Hydrogen in a spherical cavity with a harmonic potential and a Robin wall: local-energy bounds

In atomic units, H = −½∇² − 1/r + 0.005r² acts in the 3D continuum region r < 5, with ∂ψ/∂r = −½ψ at r = 5. Bound E, the second level with ℓ = 0, from both sides. Levels are counted within that sector.

Bounds are rounded outwards (lower ones down, upper ones up). Gaps come from the printed numbers.

Put r = 5x and write the radial function as f(x). On 0 < x < 1,
  Hf = [−4x f″ − 8f′ − (40 − 25x³)f]/(200x).
The boundary condition is f′(1) = −(5/2)f(1). Any such f with one simple node and a bounded local energy e = Hf/f is the second eigenfunction of H − e, with eigenvalue 0, so E lies between the extremes of e. The node is put at x = 4/11. For e to stay finite, f needs f′(0) = −5f(0) (the cusp) and f″(4/11) = −(11/2)f′(4/11).

The simplest choice is f = 122048 − 610240x + 985368x² − 704011x³ + 195173x⁴ = (4 − 11x)(30512 − 68652x + 57549x² − 17743x³). Then e = (190192 − 882520x + 1472520x² − 1716300x³ + 1438725x⁴ − 443575x⁵)/(6102400 − 13730400x + 11509800x² − 3548600x³), which is least near x = 0.68 and greatest at x = 1, so −0.027 ≤ E ≤ 0.178.

Degree 5 allows:
  f = (4 − 11x)(2064 − 4644x + 4031x² − 1595x³ + 242x⁴) = 8256 − 41280x + 67208x² − 50721x³ + 18513x⁴ − 2662x⁵,
  f′ = −41280 + 134416x − 152163x² + 74052x³ − 13310x⁴,
  f″ = 134416 − 304326x + 222156x² − 53240x³,
  200x·Hf = 38208x − 253712x² + 754200x³ − 1453080x⁴ + 1786680x⁵ − 1268025x⁶ + 462825x⁷ − 66550x⁸,
  e = (9552 − 37160x + 86360x² − 125780x³ + 100775x⁴ − 39875x⁵ + 6050x⁶)/(412800 − 928800x + 806200x² − 319000x³ + 48400x⁴).
Expand both polynomials in x^j(1 − x)^(6 − j):
j | numerator | denominator | ratio
0 | 9552 | 412800 | 0.0231
1 | 20152 | 1548000 | 0.0130
2 | 43840 | 2354200 | 0.0186
3 | 39100 | 1873800 | 0.0209
4 | 13275 | 832600 | 0.0159
5 | 1287 | 197400 | 0.0065
6 | −78 | 19600 | −0.0040
The denominators are positive, so f has no other zero and e is a weighted mean of the ratios. Rows 6 and 0, rounded outwards, prove −0.0040 ≤ E ≤ 0.0232.

The next level in the sector is Δ ≈ 0.655 higher. Polynomials that share a numerical solution's node, near x = 0.3652, are fitted to flatten e about its energy. Checked exactly, they give:
degree | lower | upper | gap/Δ | seconds
6 | 0.0107 | 0.0155 | 0.0073 | 0.01
8 | 0.01221 | 0.01233 | 1.8e-4 | 0.02
10 | 0.01226396 | 0.01226428 | 4.9e-7 | 0.02

At E ≈ 0.01226 the eigenfunction's series begins 1 − 5x + 8.23x² − 6.60x³ + 3.36x⁴ − 2.03x⁵, and f/8256 begins 1 − 5x + 8.14x² − 6.14x³ + 2.24x⁴ − 0.322x⁵. The printed f of degree 5 has ⟨r⟩ ≈ 3.358, against 3.370 for the eigenfunction (both uncertified). Its bounds are 0.042 Δ apart, while its mean energy is only 6.3e-5 Δ above E (from unrounded values). With the node held at 4/11, the fit of degree 10 gives only 0.010 ≤ E ≤ 0.021, a gap of 0.017 Δ.

Local-energy bounds on the lowest level at four values of ℓ:
ℓ | lower | upper
0 | −0.48701 | −0.48700
1 | −0.04203 | −0.04202
2 | 0.18269 | 0.18270
3 | 0.41930 | 0.41931
So E lies above the lowest levels of ℓ = 0 and 1, and below every level of ℓ = 2 and 3.